Diffusion coefficient of an exclusion process with neighbour-dependent hopping

Each site of an infinite chain is empty (0) or holds a particle (1). Strings of adjacent sites change at these rates:
0100 ⇌ 0010: 4 both ways
0101 ⇌ 0011: 1 both ways
1100 ⇌ 1010: 1 both ways
1101 ⇌ 1011: 4 both ways
In equilibrium the sites are independent, and 0, 1 have probabilities 1/4, 3/4. Particles are conserved, so there is no gap: if nothing else is conserved, hydrodynamics predicts that a wave of small wave number k relaxes at the rate Dk². Bound the Green–Kubo coefficient D.

Bounds are rounded outwards (lower ones down, upper ones up). Percentages come from the printed bounds, and the one after “at least” is rounded down.

The density is 3/4, and the particle number's variance per site is χ = 3/16. By the Varadhan–Spohn formula, Dχ is the infimum of ΣPc(d + δG)². The sum is over the forward moves, of probability P, rate c and particle displacement d, and δG is the change in any weighted count G of local patterns. G = 0 gives Dχ ≤ (3/256)(4) + (9/256) + (9/256) + (27/256)(4) = 69/128, so D ≤ 23/8.

Upper bounds. Let N count a pattern, with * for any site. Scaling one count optimally removes b²/A, where b = ΣPc·d·δG and A = ΣPc·δG². For G = N(1*11) − N(11*1), the flux Pc, in units of 1/32768, splits by (d, δG) as (1, −1): 945, (1, 0): 13722, (1, 1): 2457, (1, 2): 540. The distinct gains from a pattern of up to 4 sites that contains no 0, alone or less its mirror image:
G | b | A | D ≤
N(1*11) | 81/2048 | 1593/8192 | 2.833
N(1*11) − N(11*1) | 81/1024 | 0.1697 | 2.679

Lower bounds. Take other reversible rates a, of either sign, on the same moves, such that forward minus backward rates in a window equal h(window less its last site) − h(window less its first). Then ΣPa·δG = 0 for every G, and Cauchy–Schwarz gives Dχ ≥ (ΣPad)²/Σ(Pa²/c).
With each rule padded to 4 sites, take a = −1 for 0100→0010, 2 for 0101→0011, 2 for 1100→1010, 5 for 1101→1011. Then h = −[*1*] + 3[*11] − 3[1*1] + 3[11*], where brackets test a pattern. So Dχ ≥ (21/32)²/(483/512), and D ≥ 56/23.
With each rule padded to 6 sites, take a = 4 for 001000→000100, 2 for 001001→000101, 2 for 101000→100100, 4 for 001010→000110, 5 for 001011→000111, 2 for 101010→100110, 3 for 101011→100111, 4 for 011000→010100, 2 for 011001→010101, 5 for 111000→110100, 3 for 111001→110101, 7 for 011010→010110, 8 for 011011→010111, 8 for 111010→110110, 9 for 111011→110111, and otherwise 0. Then h = 4[**1**] − 2[**1*1] + 3[**111] + 2[*1**1] − 2[*1*1*] − 3[*1*11] + 3[*111*] + 2[1**1*] − 2[1*1**] − 3[11*1*] + 3[111**]. So Dχ ≥ (291/256)²/(2.731), and D ≥ 2.523.

Optimizing over all patterns, or all such rates, within a window:
sites | independent choices of a | D ≥ | D ≤ | seconds
2 | – | – | 2.875 | <0.01
3 | – | – | 2.875 | <0.01
4 | 2 | 2.434 | 2.679 | <0.01
5 | – | – | 2.651 | 0.01
6 | 4 | 2.525 | 2.637 | 0.1
7 | – | – | 2.632 | 0.1
8 | 10 | 2.593 | 2.630 | 0.8
10 | 32 | 2.612 | – | 2

So 2.612 ≤ D ≤ 2.630, a width of 0.68% of the upper bound. The uncorrelated estimate G = 0 is too high by at least 9.3%. With the same rates at other densities (a on 8 sites, G on 7):
density | bound from G = 0 | D ≥ | D ≤
1/4 | 2.875 | 2.593 | 2.632
1/2 | 2.500 | 1.961 | 2.046
9/10 | 3.460 | 3.401 | 3.409
27/28 | 3.794 | 3.785 | 3.787